Quantum bond vibrations in a C₁₇H₁₃⁻ skeleton with one five-membered ring and two six-membered rings

In a Su–Schrieffer–Heeger model without Coulomb terms, 18 π electrons in all, each of spin ½, move on 17 carbon atoms, bonded along 1–2–3–4–5–6–7–8–3, 6–12–11–10–9–7, 10–13–14–15–16–17–13. The one-electron matrix h has −t on each of the 19 bonds, and each t is the coordinate of its own untruncated oscillator, with the potential (t − 1)²/κ and the quantum ω. In units of an unstrained bond's hopping, κ = 1 and ω = 0.1. Enclose the ground energy E, counted from the free oscillators' zero-point energy.

Bounds are rounded outwards (lower ones down, upper ones up), and both terms of a bond's energy are rounded so as to lower it. The tables' gaps come from the printed numbers.

At t = 1, det(x + h) = (x² + x − 1)(x¹⁵ − x¹⁴ − 17x¹³ + 16x¹² + 112x¹¹ − 98x¹⁰ − 366x⁹ + 294x⁸ + 632x⁷ − 460x⁶ − 567x⁵ + 369x⁴ + 238x³ − 137x² − 35x + 18). The occupied Hückel levels are −2.407, −2.151, −1.784, −1.405, −1.225, −0.905, −0.618, −0.586, −0.412, which before rounding give −22.987. A Lewis structure that doubles 1–2, 3–8, 5–6, 7–9, 10–13, 11–12, 14–15, 16–17, at t = 2, gives E ≤ −8·3 = −24.

At any geometry the electrons' energy is at least −tr|X| + μ, with X = h − μ, and tr|X| ≤ tr(A + XA⁻¹X)/2 for every matrix A > 0. That is quadratic in the t's, so H lies above a set of softened harmonic oscillators. For μ = 0 and a diagonal A, each atom adds −A/2. A bond gains −ct², with c the mean of 1/A on its two atoms, and its ground energy is −c/(1 − κc) + (ω/2)(√(1 − κc) − 1).
A = 2.5, as in McClelland's bound, gives E ≥ −17·1.25 − 19(0.6667 + 0.0113) = −34.132. Better, take A = 1.9 on the one atom with one bond, 2.4 on the eleven atoms with two bonds and 2.8 on the five atoms with three bonds:
one bond of type 1–2: c = 215/456, 1 − κc = 241/456, energy −0.8922 − 0.0137
five bonds of type 2–2: c = 5/12, 1 − κc = 7/12, energy −0.7143 − 0.0119
eleven bonds of type 2–3: c = 65/168, 1 − κc = 103/168, energy −0.6311 − 0.0109
two bonds of type 3–3: c = 5/14, 1 − κc = 9/14, energy −0.5556 − 0.01
So E ≥ −(1·1.9 + 11·2.4 + 5·2.8)/2 − 1·0.9059 − 5·0.7262 − 11·0.642 − 2·0.5656 = −33.8801.

From above, relaxing the bonds to t = 1 + κp, with p the bond order, moves the levels to −3.79, −3.41, −2.87, −2.27, −1.99, −1.56, −1.11, −1.05, −0.73, at an elastic cost of 7.322. From the unrounded levels, that determinant gives E ≤ −30.253, and mixing in states with one phonon and one electron–hole pair gives E ≤ −30.324 (40 ms). The unrounded levels' HOMO–LUMO gap goes from 0.960 to 1.801. The tables give upper minus lower bound relative to the upper bound's gain over Hückel, here 7.337. The choice A = |X|, with μ at the Fermi level, makes the inequality exact at one geometry. At the relaxed one its diagonal is 1.84, 2.26, 2.46, 2.16, 2.16, 2.46, 2.50, 2.07, 2.06, 2.46, 2.16, 2.16, 2.41, 2.12, 2.17, 2.17, 2.12. The first two rows are worked above, and each later bound is a separate certificate with a full matrix A.
A | E ≥ | gap
a number | −34.132 | 52%
by number of bonds | −33.8801 | 48%
|X| with every t ≈ 1.60 | −31.173 | 12%
|X| at the relaxed geometry | −30.571 | 3.4%
optimized (0.1 s) | −30.566 | 3.3%

At the relaxed geometry the comparison potential touches the true one and is convex, so for classical nuclei that geometry is the global minimum (to 10⁻⁶ in energy). The optimized A leaves frequencies of 0.56 to 0.80 times ω. Against the determinant it loses 0.313, 1.2% of that in the potential's minimum and 98.8% in zero-point energy, while the phonon admixture gains 0.071. Uncertified:
bonds | Hückel p | relaxed t | mean t in the lower bound
1–2 | 0.91 | 1.95 | 1.94
2–3 | 0.41 | 1.32 | 1.32
3–4, 5–6 | 0.55 | 1.53 | 1.52
3–8 | 0.66 | 1.72 | 1.71
4–5, 11–12 | 0.74 | 1.77 | 1.76
6–7 | 0.51 | 1.55 | 1.54
6–12, 10–11 | 0.55 | 1.52 | 1.52
7–8 | 0.56 | 1.54 | 1.53
7–9 | 0.56 | 1.54 | 1.54
9–10 | 0.66 | 1.71 | 1.70
10–13 | 0.39 | 1.33 | 1.34
13–14, 13–17 | 0.59 | 1.60 | 1.59
14–15, 16–17 | 0.67 | 1.67 | 1.67
15–16 | 0.63 | 1.62 | 1.61

one change | range of relaxed t | E ≥, relaxed A | E ≥, optimized A | E ≤ | gap
ω = 0.03 | as above | −30.349 | −30.349 | −30.275 | 1.0%
ω = 0.3 | as above | −31.204 | −31.171 | −30.449 | 9.7%
ω = 0.5 | as above | −31.838 | −31.752 | −30.558 | 16%
ω = 1 | as above | −33.422 | −33.128 | −30.778 | 30%
κ = 0.1 | 1.04 to 1.09 | −23.751 | −23.751 | −23.719 | 4.4%
κ = 0.2 | 1.08 to 1.18 | −24.513 | −24.512 | −24.451 | 4.2%
κ = 0.3 | 1.11 to 1.28 | −25.273 | −25.272 | −25.184 | 4.0%
κ = 1.2 | 1.36 to 2.14 | −32.082 | −32.077 | −31.798 | 3.2%
κ = 1.5 | 1.42 to 2.44 | −34.351 | −34.344 | −34.015 | 3.0%